90 bosons on Haldane's sphere at 2l = 16 with V₀ and V₂ repulsion

N = 90 bosons share the 17 orbitals of one Landau level on a sphere, a finite shell with l = 8. That is the value 2l = (1/5) N − 2 of the Read–Rezayi ν = 5 state. With n_m the number of pairs of angular momentum 2l − m (m even), and Haldane's pseudopotentials V_m as coefficients,
H = n₀ + 0.75 n₂.
Bound the ground-state energy E.

Bounds are rounded outwards (lower ones down, upper ones up), and the certificate's constant down. Gaps come from the printed numbers.

The 9 numbers n_m ≥ 0 sum to 4005. Spread evenly over the pair states they give 1433.16, the mean energy of all 3.7×10¹⁸ states. The occupations 19 0 0 0 0 0 0 0 52 0 0 0 0 0 0 0 19 of the L_z orbitals give E ≤ 1024.25. An unrestricted condensate (60 ms) gives E ≤ 1034.42. Gaps to the best upper bound are given as shares of the 408.91 gained below that mean.

Minimizing ⟨H⟩ over mean n_m, under conditions that every state obeys, bounds E from below. The rank-k density multipole has the square G_k = 90 + 2 Σ R_k(m) n_m ≥ 0, where the 6j symbol in R_k(m) = 17(−1)^m{8 8 16−m; 8 8 k} makes it a polynomial in x = (16 − m)(17 − m)/144 − 1: R₁ = x, R₂ = (144 x² + x − 48)/95.
The G_k with k ≤ 1 leave the bound at the trivial 0.
With G₁ and G₂ alone, the minimum 611.60 has n₀ ≈ 611.61, n₄ ≈ 2588.99 and n₁₆ ≈ 804.40, where R₂ ≈ 0.702, −0.494, 1.000 and G₁ = G₂ = 0. Dually, with rounded multipliers, every V_m ≥ 0.1642 + 0.5979 R₁ + 0.4336 R₂, and Σ R_k n_m ≥ −45, so E ≥ 4005·0.1642 − 45·1.0315 ≥ 611.20.
With G₁, …, G₃ alone, the minimum 738.41 has n₀ ≈ 738.42, n₄ ≈ 2158.51, n₁₀ ≈ 477.35 and n₁₂ ≈ 630.72, where R₃ ≈ 0.491, −0.145, 0.189, −0.294 and G₁ = G₂ = G₃ = 0. Dually, again with rounded multipliers, every V_m ≥ 0.1963 + 0.4723 R₁ + 0.4273 R₂ + 0.1709 R₃, so E ≥ 4005·0.1963 − 45·1.0705 ≥ 738.00.
With G₁, …, G₆ alone, the minimum 749.07 has n₀ ≈ 749.08, n₄ ≈ 2078.87, n₈ ≈ 218.38, n₁₀ ≈ 630.06 and n₁₆ ≈ 328.60, where R₆ ≈ 0.079, −0.214, 0.353, −0.104, 1.000 and G₁ = G₂ = G₃ = G₆ = 0.
With G₁, …, G₈ alone, the minimum 918.53 has n₀ ≈ 725.74, n₂ ≈ 257.06, n₄ ≈ 1317.09, n₆ ≈ 800.00, n₈ ≈ 274.18, n₁₂ ≈ 133.06 and n₁₄ ≈ 497.87, where R₈ ≈ 0.012, 0.289, −0.008, 0.055, −0.215, −0.277, −0.132 and G₁ = G₂ = G₅ = G₆ = G₇ = G₈ = 0.
Each row gives the bound, and the multipole that its minimum violates most, both from unrounded n_m.
conditions | E ≥ | gap | worst multipole | time
G_k, k ≤ 1 | 0.00 | 250% | G₂ = −3698 | <1 ms
G_k, k ≤ 2 | 611.60 | 101% | G₇ = −3090 | <1 ms
G_k, k ≤ 3 | 738.41 | 70% | G₆ = −1349 | <1 ms
G_k, k ≤ 4 | 738.41 | 70% | G₆ = −1349 | <1 ms
G_k, k ≤ 5 | 738.41 | 70% | G₆ = −1349 | <1 ms
G_k, k ≤ 6 | 749.07 | 67% | G₇ = −2142 | <1 ms
G_k, k ≤ 8 | 918.53 | 26% | all ≥ 0 | 1 ms

A rounded certificate for the full linear program subtracts
0.256 G₁ + 0.151 G₂ + 0.113 G₅ + 0.207 G₆ + 0.168 G₇ + 0.042 G₈
from H, leaving the constant −84.330000 and pair energies ≥ 0.249692. So E ≥ 4005·0.249692 − 84.330000 ≥ 915.68. The best trial state's excess of 108.57 over that sits, by unrounded values, in G₆ (23%), G₈ (20%), G₇ (14%), G₁ (13%), G₂ (11%) and G₅ (9%), with the other 10% in smaller terms. The unrounded certificate, which isn't printed, proves the stronger 918.53.

In all, 918.53 ≤ E ≤ 1024.25, with the lower bound from the unrounded certificate.

The mean n_m at each optimum, and the structure factor from all the unrounded n_m (uncertified):
m | x | spread evenly | linear program | best trial
0 | 0.89 | 863.82 | 725.74 | 712.24
2 | 0.46 | 759.12 | 257.06 | 416.01
4 | 0.08 | 654.41 | 1317.09 | 1133.51
6 | −0.24 | 549.71 | 800.00 | 835.80
8 | −0.50 | 445.00 | 274.18 | 169.99
10 | −0.71 | 340.29 | 0 | 150.89
12 | −0.86 | 235.59 | 133.06 | 218.55
14 | −0.96 | 130.88 | 497.87 | 247.55
16 | −1.00 | 26.18 | 0 | 120.47
G_k/90 for k = 1, …, 12, linear program: 0, 0, 1.14, 23.17, 0, 0, 0, 0, 10.28, 5.55, 14.59, 5.45.
Best trial: 0.62, 0.92, 0.79, 19.29, 0.93, 1.33, 0.99, 5.66, 3.73, 9.28, 9.65, 10.74.

Adding ⟨H⟩ ≤ 1024.25 and extremizing each quantity proves that every ground state has 622.94 ≤ ⟨n₀⟩ ≤ 1024.25, ⟨n₂⟩ ≤ 535.07, 656.86 ≤ ⟨G₄⟩ ≤ 2301.11 and G₁ ≤ 413.1. As L(L + 1) = 72 G₁, its angular momentum is L ≤ 171, out of a possible 720.